Proving Temple's hypothesis for ¹Σ⁺, ³Σ⁺ and ³Π in CHeH⁷⁺ (line with spacings R and 2R, R = 0.8 bohr)

Two electrons move in the continuum around fixed nuclei: C, He and H lie on a line in that order, with spacings R and 2R, where R = 0.8. In atomic units Ĥ = h₁ + h₂ + 1/r₁₂, with h = −∇²/2 − 6/r_C − 2/r_He − 1/r_H. Energies omit the nuclear repulsion, 12/0.8 + 2/1.6 + 6/2.4 = 18.75. The point group is C∞v, of whose rotations about the z axis only multiples of 45° are used to sort the states. In each of the sectors ¹Σ⁺ (totally symmetric), ³Σ⁺ and ³Π (transforming like x), the levels are E₀ ≤ E₁ ≤ …, with each multiplet counted once. How much repulsion must a bound on E₁ keep for Temple's inequality to bound E₀?

Bounds are rounded outwards (lower ones and ρ down, upper ones up). Gaps and widths come from the printed numbers, and the gaps are rounded up.

For a normalized ψ of K symmetrized correlated Gaussians, λ = ⟨Ĥ⟩ is an upper bound and r = (Ĥ − λ)ψ is the residual. If λ < ρ ≤ E₁, then (Ĥ − E₀)(Ĥ − ρ) ≥ 0, which gives Temple's E₀ ≥ λ − ‖r‖²/(ρ − λ). Even with half its kinetic energy, h is certified to stay above −42. So with T the electrons' kinetic energy and any s > 0, Ĥ + c ≥ (T + s)/2 for c = 84 + s/2. Dividing the product by Ĥ + c discounts the residual's short wavelengths, and gives the weighted bound E₀ ≥ λ − μ(ρ + c)/(ρ − λ) for a certified μ ≥ 2⟨r|(T + s)⁻¹|r⟩. Both norms are rounded up far enough to cover the rounding of λ.

The states of h below −3 are counted by the eigenvalues above 1 of its Birman–Schwinger kernel. Expanding that in 1518 Sturmians, with a bound on the rest, shows that eigenvalue number 16 is at most 0.931, so there are only 15: 7×σ + 3×π + δ. Gaussian orbitals |i⟩ approximate those, and 3×π + 6×σ + δ more, marked °, allow for correlation. Bounds on their residuals prove h ≥ Σ eᵢ|i⟩⟨i| − 3(1 − P), where P projects on all 29. These are the main ones used below, with their radius about the centre of charge, their mean inverse distance from each kind of centre (which shows where they sit) and their e:

orbital | √⟨r²⟩ | ⟨1/r_C⟩ | ⟨1/r_He⟩ | ⟨1/r_H⟩ | e
1σ | 0.520 | 5.99 | 1.27 | 0.42 | −20.943
2σ | 0.625 | 1.60 | 2.60 | 0.57 | −9.184
1π | 0.887 | 1.60 | 1.12 | 0.43 | −7.003
3σ | 1.20 | 1.59 | 0.79 | 0.36 | −6.370
4σ | 1.3 | 0.98 | 1.15 | 0.90 | −4.793
2π | 1.4 | 0.88 | 0.95 | 0.54 | −4.138
3π | 1.9 | 0.77 | 0.63 | 0.35 | −3.468
6σ | 2.2 | 0.72 | 0.57 | 0.55 | −3.198
7σ | 2.1 | 0.71 | 0.65 | 0.93 | −3.144
4π° | 1.4 | 1.47 | 0.82 | 0.43 | −1.893
8σ° | 1.4 | 1.14 | 1.40 | 0.59 | −1.735
9σ° | 1.5 | 1.28 | 1.89 | 0.46 | −1.540
5π° | 1.3 | 1.31 | 1.46 | 0.45 | −1.030
10σ° | 1.5 | 1.29 | 1.94 | 0.42 | −0.790
6π° | 0.68 | 3.83 | 1.31 | 0.43 | 5.666
12σ° | 0.67 | 3.94 | 2.25 | 0.47 | 7.981

Without repulsion a configuration has its bare energy, the sum of its e. A state with an electron outside P is only known to lie above −20.943 − 3 = −23.943, a ceiling on every bound from these orbitals. Bazley's projection restores part of the repulsion: by Cauchy–Schwarz, 1/r₁₂ is at least the operator that is (Q r₁₂ Q)⁻¹ on a set Q of configurations and 0 elsewhere, so that replacement lowers every level. A bound is set either by an eigenvalue of the matrix inside Q or by something left outside. Q starts from the lowest two configurations. Each later step adds the lowest one outside if that holds the bound down, and otherwise the one that gains most at that step. The first few give a certificate: with their bare energies D on a diagonal and a rounded matrix M ≥ Q r₁₂ Q, completing squares in D + M⁻¹ − x leaves as many negative ones as there are eigenvalues below x. That is done with the exact M⁻¹ and shown rounded, without terms under 0.0005, and rounding M and x can leave it a little below the table's row for the same configurations. The conclusions use each table's last row, and not these short certificates. Each table also shows how far below λ the two bounds on E₀ fall with that ρ, rounded up.

¹Σ⁺ has 13·14/2 (σ⊗σ) + 6·7/2 (π⊗π) + 2·3/2 (δ⊗δ) = 115 configurations. With K = 128 (15 s), λ = −38.3000678, ‖r‖² = 6.64, s = 20, c = 94 and μ = 3.81×10⁻⁶.

added to Q | its bare energy | ρ set by | ρ | ρ − λ | Temple gap | weighted gap
nothing |  | 1σ 2σ | −30.127 | 8.1730678 | 0.813 | 0.0000298
(1σ)² | −20.943 − 20.943 = −41.886 | 1σ 2σ | −30.127 | 8.1730678 | 0.813 | 0.0000298
1σ 2σ | −20.943 − 9.184 = −30.127 | Q's matrix | −28.883 | 9.4170678 | 0.706 | 0.0000264
1σ 4σ | −20.943 − 4.793 = −25.736 | Q's matrix | −28.843 | 9.4570678 | 0.703 | 0.0000263
1σ 8σ° | −20.943 − 1.735 = −22.678 | Q's matrix | −28.820 | 9.4800678 | 0.701 | 0.0000262
1σ 7σ | −20.943 − 3.144 = −24.087 | Q's matrix | −28.795 | 9.5050678 | 0.699 | 0.0000262
1σ 12σ° | −20.943 + 7.981 = −12.962 | Q's matrix | −28.767 | 9.5330678 | 0.697 | 0.0000261
all 115 |  | Q's matrix | −28.647 | 9.6530678 | 0.688 | 0.0000258

Dropping the repulsion already gives ρ > λ. For the first three, with x = −28.846:

rows of M | rows of M⁻¹, to four decimals | diagonal of D + M⁻¹ − x
0.367  −0.072  −0.029 | 2.7843  0.2665  0.0915 | −10.2557
−0.072  0.823  −0.206 | 0.2665  1.2843  0.1836 | 0.0033
−0.029  −0.206  1.483 | 0.0915  0.1836  0.7016 | 3.8116

The quadratic form is about −10.256(v₁ − 0.026v₂ − 0.009v₃)² + 3.812(v₃ + 0.049v₂)² + 0.0012v₂². Outside Q nothing is below 1σ 3σ at −27.313, so E₁ ≥ −28.846, against the table's −28.843.

³Σ⁺ has 13·12/2 (σ⊗σ) + 6·5/2 (π⊗π) + 2·1/2 (δ⊗δ) = 94 configurations. With K = 256 (44 s), λ = −28.816304, ‖r‖² = 4.54, s = 20, c = 94 and μ = 8.97×10⁻⁶.

added to Q | its bare energy | ρ set by | ρ | ρ − λ | Temple gap | weighted gap
nothing |  | 1σ 3σ | −27.313 | 1.503304 | 3.03 | 0.000398
1σ 2σ | −20.943 − 9.184 = −30.127 | 1σ 3σ | −27.313 | 1.503304 | 3.03 | 0.000398
1σ 3σ | −20.943 − 6.370 = −27.313 | Q's matrix | −26.249 | 2.567304 | 1.77 | 0.000237
1σ 6σ | −20.943 − 3.198 = −24.141 | Q's matrix | −26.225 | 2.591304 | 1.76 | 0.000235
1σ 10σ° | −20.943 − 0.790 = −21.733 | Q's matrix | −26.202 | 2.614304 | 1.74 | 0.000233
1σ 7σ | −20.943 − 3.144 = −24.087 | Q's matrix | −26.187 | 2.629304 | 1.73 | 0.000232
1σ 9σ° | −20.943 − 1.540 = −22.483 | Q's matrix | −26.170 | 2.646304 | 1.72 | 0.000230
all 94 |  | Q's matrix | −26.109 | 2.707304 | 1.68 | 0.000225

Dropping the repulsion already gives ρ > λ. For the first three, with x = −26.227:

rows of M | rows of M⁻¹, to four decimals | diagonal of D + M⁻¹ − x
0.865  −0.055  −0.066 | 1.1647  0.0786  0.0471 | −2.7353
−0.055  0.945  −0.217 | 0.0786  1.0906  0.1214 | 0.0046
−0.066  −0.217  1.993 | 0.0471  0.1214  0.5165 | 2.6025

The quadratic form is about −2.735(v₁ − 0.029v₂ − 0.017v₃)² + 2.603(v₃ + 0.047v₂)² + 0.0011v₂². Outside Q nothing is below 1σ 4σ at −25.736, so E₁ ≥ −26.227, against the table's −26.225.

³Π has 13·6 (σ⊗π) + 6·2 (π⊗δ) = 90 configurations. With K = 256 (38 s), λ = −26.57405, ‖r‖² = 10.2, s = 20, c = 94 and μ = 0.000154. This ψ also reaches ³Φ, which Bazley's bound puts above −23.943.

added to Q | its bare energy | ρ set by | ρ | ρ − λ | Temple gap | weighted gap
nothing |  | 1σ 2π | −25.081 | 1.49305 | 6.84 | 0.00711
1σ 1π | −20.943 − 7.003 = −27.946 | 1σ 2π | −25.081 | 1.49305 | 6.84 | 0.00711
1σ 2π | −20.943 − 4.138 = −25.081 | 1σ 3π | −24.411 | 2.16305 | 4.72 | 0.00496
1σ 3π | −20.943 − 3.468 = −24.411 | Q's matrix | −24.359 | 2.21505 | 4.61 | 0.00485
1σ 4π° | −20.943 − 1.893 = −22.836 | Q's matrix | −24.313 | 2.26105 | 4.52 | 0.00475
1σ 5π° | −20.943 − 1.030 = −21.973 | Q's matrix | −24.301 | 2.27305 | 4.49 | 0.00473
1σ 6π° | −20.943 + 5.666 = −15.277 | Q's matrix | −24.296 | 2.27805 | 4.48 | 0.00472
all 90 |  | Q's matrix | −24.283 | 2.29105 | 4.46 | 0.00469

Dropping the repulsion already gives ρ > λ. For the first three, with x = −24.36:

rows of M | rows of M⁻¹, to four decimals | diagonal of D + M⁻¹ − x
0.840  −0.137  −0.210 | 1.2435  0.1068  0.1426 | −2.3425
−0.137  1.419  0.132 | 0.1068  0.7189  −0.0418 | −0.0021
−0.210  0.132  1.733 | 0.1426  −0.0418  0.5975 | 0.5465

The quadratic form is about −2.342(v₁ − 0.046v₂ − 0.061v₃)² + 0.555(v₃ − 0.064v₂)² + 0.0005v₂². Outside Q nothing is below the ceiling at −23.943, so E₁ ≥ −24.36, against the table's −24.359.

Below, E₀ is enclosed by λ and the smallest gap. Separate Ritz calculations bound E₁ from above. The width of E₀'s enclosure is given relative to the ionization energy (the ion's ground energy, from a separate trial function, less this level's upper bound: −20.940 + 38.300 = 17.360 for ¹Σ⁺, −20.940 + 28.816 = 7.876 for ³Σ⁺, −20.940 + 26.574 = 5.634 for ³Π).

sector | leading configurations of E₀ → E₁ (uncertified) | E₀ | width | E₁ | E₁ − E₀
¹Σ⁺ | (1σ)² (99%) → 1σ 2σ (98%) | [−38.3000936, −38.3000678] | 0.00015% | [−28.647, −28.593] | [9.653, 9.708]
³Σ⁺ | 1σ 2σ (99%) → 1σ 3σ (98%) | [−28.816529, −28.816304] | 0.0029% | [−26.109, −26.094] | [2.707, 2.723]
³Π | 1σ 1π (98%) → 1σ 2π (99%) | [−26.57874, −26.57405] | 0.083% | [−24.283, −24.231] | [2.291, 2.348]

The second Ritz value of ψ's Gaussians, −28.533 in ¹Σ⁺, −26.088 in ³Σ⁺ and −24.229 in ³Π, is above E₁ and would be a false ρ. The lowest triplet is ³Σ⁺, as the same methods give ³Π ≥ −26.57874 and at least −23.943 in every other sector.